Casimir bounds for Cu₄Mn as an edge-capped square

Sites 1, 2, 3, 4 are Cu²⁺ (s = 1/2); site 5 is Mn²⁺ (s = 5/2). H = Σ J Sᵢ·Sⱼ over 6 bonds (model values, cm⁻¹):
J = 60 on 1–2, 1–4, 2–3, 3–4
J = 30 on 1–5, 2–5
Bound E₀, the lowest of its 96 energies, by splitting H into solvable pieces.

Bounds are rounded outwards (lower ones down, upper ones up). Gaps, the slack and its shares come from the printed numbers.

If H is a sum of pieces, E₀ is at least the sum of their lowest eigenvalues. S(A) sums the spins on the sites A, so S(A)² = Σ s(s+1) + 2Σ Sᵢ·Sⱼ. Two such spins of sizes a and b, coupled to c (written a ⊗ b → c), have S(A)·S(B) = [c(c+1) − a(a+1) − b(b+1)]/2. Images are under (1 2)(3 4).

Minimizing each bond, E₀ ≥ −4×60×(1/2)×(1/2 + 1) − 2×30×(1/2)×(5/2 + 1) = −285. That would need S₁·S(2,4,5) = −2×0.75 − 1.75 = −3.25, below its minimum −2.25.

A star is a site with some of its neighbours. A linear program shares the couplings among stars:
  30 S₁·S(2,4,5) ≥ −30×(1/2)×(7/2 + 1) = −67.5; likewise S₂·S(1,3,5)
  30 S₃·S(2,4) ≥ −30×(1/2)×(1 + 1) = −30; likewise S₄·S(1,3)
Pairs in several pieces get their full J: 2×30 = 60 on 1–2, 1–4, 3–4 (and pairs equivalent by symmetry). So E₀ ≥ −2×67.5 − 2×30 = −195. Triangles such as S(1,2,5)² gain nothing. Bicliques such as S(1,3)·S(2,4) gain nothing.

S(A)², S(B)² and S(A)·S(B) commute, so mixed pieces are solvable too, bonded or not:
  11 S(1,2)·S(3,4,5) + 24.75 S(1,2)² is least at 1 ⊗ 7/2 → 5/2: 11×(−4.5) + 24.75×2 = 0
  10 S₅·S(1,2,3,4) + 17.5 S(1,2,3,4)² is least at 5/2 ⊗ 1 → 3/2: 10×(−3.5) + 17.5×2 = 0
  −28 S₁·S(2,3) + 7 S(2,3)² is least at 1/2 ⊗ 1 → 3/2: −28×0.5 + 7×2 = 0 [2 images]
  9 S₅·S(1,2) + 15.75 S(1,2)² is least at 5/2 ⊗ 1 → 3/2: 9×(−3.5) + 15.75×2 = 0
  −10 S₅·S(3,4) + 12.5 S(3,4)² is least at 5/2 ⊗ 1 → 7/2: −10×2.5 + 12.5×2 = 0
  −18 S₁·S₃ ≥ −18×(1/2)×(1/2) = −4.5; likewise S₂·S₄
Pairs in several pieces get their full J: 49.5 + 35 + 31.5 − 2×28 = 60 on 1–2; 35 + 11 − 18 − 28 = 0 on 1–3; 35 + 14 + 11 = 60 on 1–4; 11 + 10 + 9 = 30 on 1–5; 35 + 25 = 60 on 3–4; 10 − 10 = 0 on 3–5 (and pairs equivalent by symmetry). Subtract the squares' s(s+1) terms, 204×0.75 = 153. So E₀ ≥ −2×4.5 − 153 = −162.

Any state's mean energy bounds E₀ from above. A collinear state with 3, 5 down frustrates 1–2, 1–4 and gives −2×37.5 − 2×15 + 2×15 = −75. In a coupled state Sᵢ acts as gᵢS(A) (projection theorem), with g = 1 at first. Joining A to B adds the energy K times the product S(A)·S(B), where K = Σ J gᵢgⱼ over the bonds between them:
  Align S(1,2) to 1: g = 1/2, inner bonds 60×0.25 = 15.
  S(1,2) with S₅, 1 ⊗ 5/2 → 3/2: product (3.75 − 2 − 8.75)/2 = −3.5, K = 2×30×(1/2) = 30, energy −105.
  S₃ with S₄, 1/2 ⊗ 1/2 → 0: product (0 − 0.75 − 0.75)/2 = −0.75, K = 60, energy −45.
So E₀ ≤ 15 − 105 − 45 = −135, with S = 3/2 carried by S(1,2,5).

method | certified E₀ | relative gap to −142.96
6 bonds | ≥ −285.00 | 99.4%
+ 11 stars | ≥ −195.00 | 36%
+ 1 triangle | ≥ −195.00 | 36%
+ 1 biclique | ≥ −195.00 | 36%
8 pieces as above | ≥ −162.00 | 13%
SDP, ⟨O†O⟩ ≥ 0 for O linear in the spins (6 moments, <0.1 s) | ≥ −227.60 | 59%
SDP, O quadratic (19 moments, <0.1 s) | ≥ −146.26 | 2.3%
collinear | ≤ −75.00 | 48%
coupled | ≤ −135.00 | 5.6%
diagonalization (blocks ≤ 6, <0.1 s) | −142.97 to −142.96 | 0

Uncertified ⟨Sᵢ·Sⱼ⟩, averaged over images, in the ground state (coupled state in brackets): 0.18 (0.25) on 1–2, −0.12 (0.00) on 1–4, −1.63 (−1.75) on 1–5, −0.68 (−0.75) on 3–4. The last split's slack, −142.96 + 162 = 19.04, divides among its pieces by how far their means in that state (from unrounded correlations) exceed their minima:
piece | mean | minimum | share with images
11 S(1,2)·S(3,4,5) + 24.75 S(1,2)² | 10.3 | 0 | 54%
−18 S₁·S₃ | −2.23 | −4.5 | 24%
−10 S₅·S(3,4) + 12.5 S(3,4)² | 3.95 | 0 | 21%
−28 S₁·S(2,3) + 7 S(2,3)² | 0.14 | 0 | 1%
10 S₅·S(1,2,3,4) + 17.5 S(1,2,3,4)² | 0 | 0 | 0%
9 S₅·S(1,2) + 15.75 S(1,2)² | 0 | 0 | 0%

Diagonalization finds S = 3/2 for the ground state. It puts other total spins, led by 5/2, above −136.96, so at least 6 cm⁻¹ higher.